Lower bounds from smaller clusters, for charges (−2, +2, +1, −1, −1) of masses (3, 1.5, 1.5, 1.5, 1)

Five point charges move in continuous three-dimensional space, with H = Σ pᵢ²/2mᵢ + Σᵢ<ⱼ qᵢqⱼ/rᵢⱼ and ħ = 1. Particles 1 to 5 have charges −2, +2, +1, −1, −1 and masses 3, 1.5, 1.5, 1.5, 1. E is the bottom of the spectrum, at zero total momentum. Labels such as 12 name groups of particles. Bound E by splitting H.

Bounds are rounded outwards (lower ones down, upper ones up). Gaps, and percentages of them, come from the printed numbers.

If H is split into pieces, E is at least the sum of their ground energies. An attraction −g/r with kinetic energy νk²/2, where the momentum k is conjugate to the separation, has the ground energy −g²/(2ν). An isolated pair has ν = 1/mᵢ + 1/mⱼ:
attracting pairs | g | ν | energy alone
12 | 4 | 1 | −8
13 | 2 | 1 | −2
24 | 2 | 4/3 | −1.5
25 | 2 | 5/3 | −1.2
34 | 1 | 4/3 | −0.375
35 | 1 | 5/3 | −0.3

Drop the repulsions (14, 15, 23, 45) and divide each particle's kinetic energy equally among its attractions. Rounded down, the pairs get ν₁₂ = ν₁₃ = 7/18; ν₂₄ = ν₃₄ = 5/9; ν₂₅ = ν₃₅ = 13/18, so E ≥ −½[16/(7/18) + 4/(7/18) + 4/(5/9) + 4/(13/18) + 1/(5/9) + 1/(13/18)] ≥ −33.676. Better, particle 1 gives all to 12; 2 gives all to 12; 3 gives 0.8 to 13 and 0.2 to 34; 4 gives 0.8 to 24 and 0.2 to 34; 5 gives 0.67 to 25 and 0.33 to 35. Then ν₁₂ = 1; ν₁₃ = ν₂₄ = 8/15; ν₂₅ = 0.67; ν₃₄ = 4/15; ν₃₅ = 0.33, and E ≥ −½[16/1 + 2 × 4/(8/15) + 4/0.67 + 1/(4/15) + 1/0.33] ≥ −21.876.

At zero total momentum p₁ can be eliminated, and any combination Σcₙpₙ with cⱼ − cᵢ = 1 (and c₁ = 0) is conjugate to the separation of i and j. A semidefinite program picks
k₁₂ = p₂ + 0.301p₃ + 0.447p₄ + 0.437p₅, ν₁₂ = 0.947
k₁₃ = 0.121p₂ + p₃ + 0.296p₄ + 0.305p₅, ν₁₃ = 0.748
k₂₄ = −0.172p₂ + 0.135p₃ + 0.828p₄ + 0.071p₅, ν₂₄ = 0.85
k₂₅ = −0.118p₂ + 0.096p₃ + 0.046p₄ + 0.882p₅, ν₂₅ = 1.036
k₃₄ = 0.035p₂ − 0.425p₃ + 0.575p₄ − 0.023p₅, ν₃₄ = 0.481
k₃₅ = 0.024p₂ − 0.307p₃ − 0.013p₄ + 0.693p₅, ν₃₅ = 0.562
To three decimals, Σνk² is 0.998p₂² + 0.999p₃² + 0.999p₄² + 1.331p₅² + 0.666p₂·p₃ + 0.666p₂·p₄ + 0.664p₂·p₅ + 0.666p₃·p₄ + 0.667p₃·p₅ + 0.666p₄·p₅, and twice the kinetic energy is p₂² + p₃² + p₄² + 1.333p₅² + 0.667p₂·p₃ + 0.667p₂·p₄ + 0.667p₂·p₅ + 0.667p₃·p₄ + 0.667p₃·p₅ + 0.667p₄·p₅. Unrounded, the latter minus the former is positive semidefinite. So E ≥ −½[16/0.947 + 4/0.748 + 4/0.85 + 4/1.036 + 1/0.481 + 1/0.562] ≥ −17.335.

A triple can also keep part of a repulsion. Each takes a positive part of the kinetic form, which fixes its three ν (rounded here, with their shares of the isolated values; the rest of each is spent in triples that lack that pair). Its energy is at least inf (hφ)/φ for its Hamiltonian h and any φ > 0 (Barta). Here log φ is a polynomial of 255 terms in compactified distances, and Bernstein expansions verify the infimum. With optimized shares:
123: potential −1.48/r₁₂ − 2/r₁₃ + 2/r₂₃, with ν₁₂ = 0.3672 (37%), ν₁₃ = 0.6705 (67%), ν₂₃ = 0.3325 (25%). Its pair 12 alone would have −2.983, and the triple is above −3.0140.
124: potential −1.32/r₁₂ − 2/r₂₄ + 2/r₁₄, with ν₁₂ = 0.3303 (33%), ν₂₄ = 0.7579 (57%), ν₁₄ = 0.2300 (23%). Its pair 24 alone would have −2.639, and the triple is above −2.6613.
125: potential −1.2/r₁₂ − 2/r₂₅ + 2/r₁₅, with ν₁₂ = 0.3024 (30%), ν₂₅ = 0.8400 (50%), ν₁₅ = 0.2298 (17%). Its pair 12 alone would have −2.381, and the triple is above −2.3974.
345: potential −1/r₃₄ − 1/r₃₅ + 1/r₄₅, with ν₃₄ = 1.170 (88%), ν₃₅ = 1.281 (77%), ν₄₅ = 0.986 (59%). Its pair 34 alone would have −0.4274, and the triple is above −0.4375.
No attraction goes to 245, 134, 135, 234 or 235. So E ≥ −3.0140 − 2.6613 − 2.3974 − 0.4375 ≥ −8.511.

From above, the separately calculated fragments 345 + 12 give E ≤ −8.375, which 300 correlated Gaussians don't improve. Relative to that energy:
pieces | E ≥ | gap | seconds
pairs, equal shares | −33.676 | 302% | –
pairs, tuned shares | −21.876 | 161% | –
pairs, mixed momenta | −17.335 | 107% | 0.05
triples | −8.511 | 1.6% | 100
Thus −8.511 ≤ E ≤ −8.375, from the row for triples. Triples close 98% of the gap that pairs leave.

The rest is uncertified. The triples' own trial energies add up to −8.437, so up to about 54% of their gap comes from bounding them, and the rest from the splitting. With the repulsions dropped, the best triples would give about −17.0. The last column is the loss, relative to |E|, of the best splitting without that triple and its copies.
triple | loss without it
123 | 25%
124 | 25%
125 | 20%
345 | 5.0%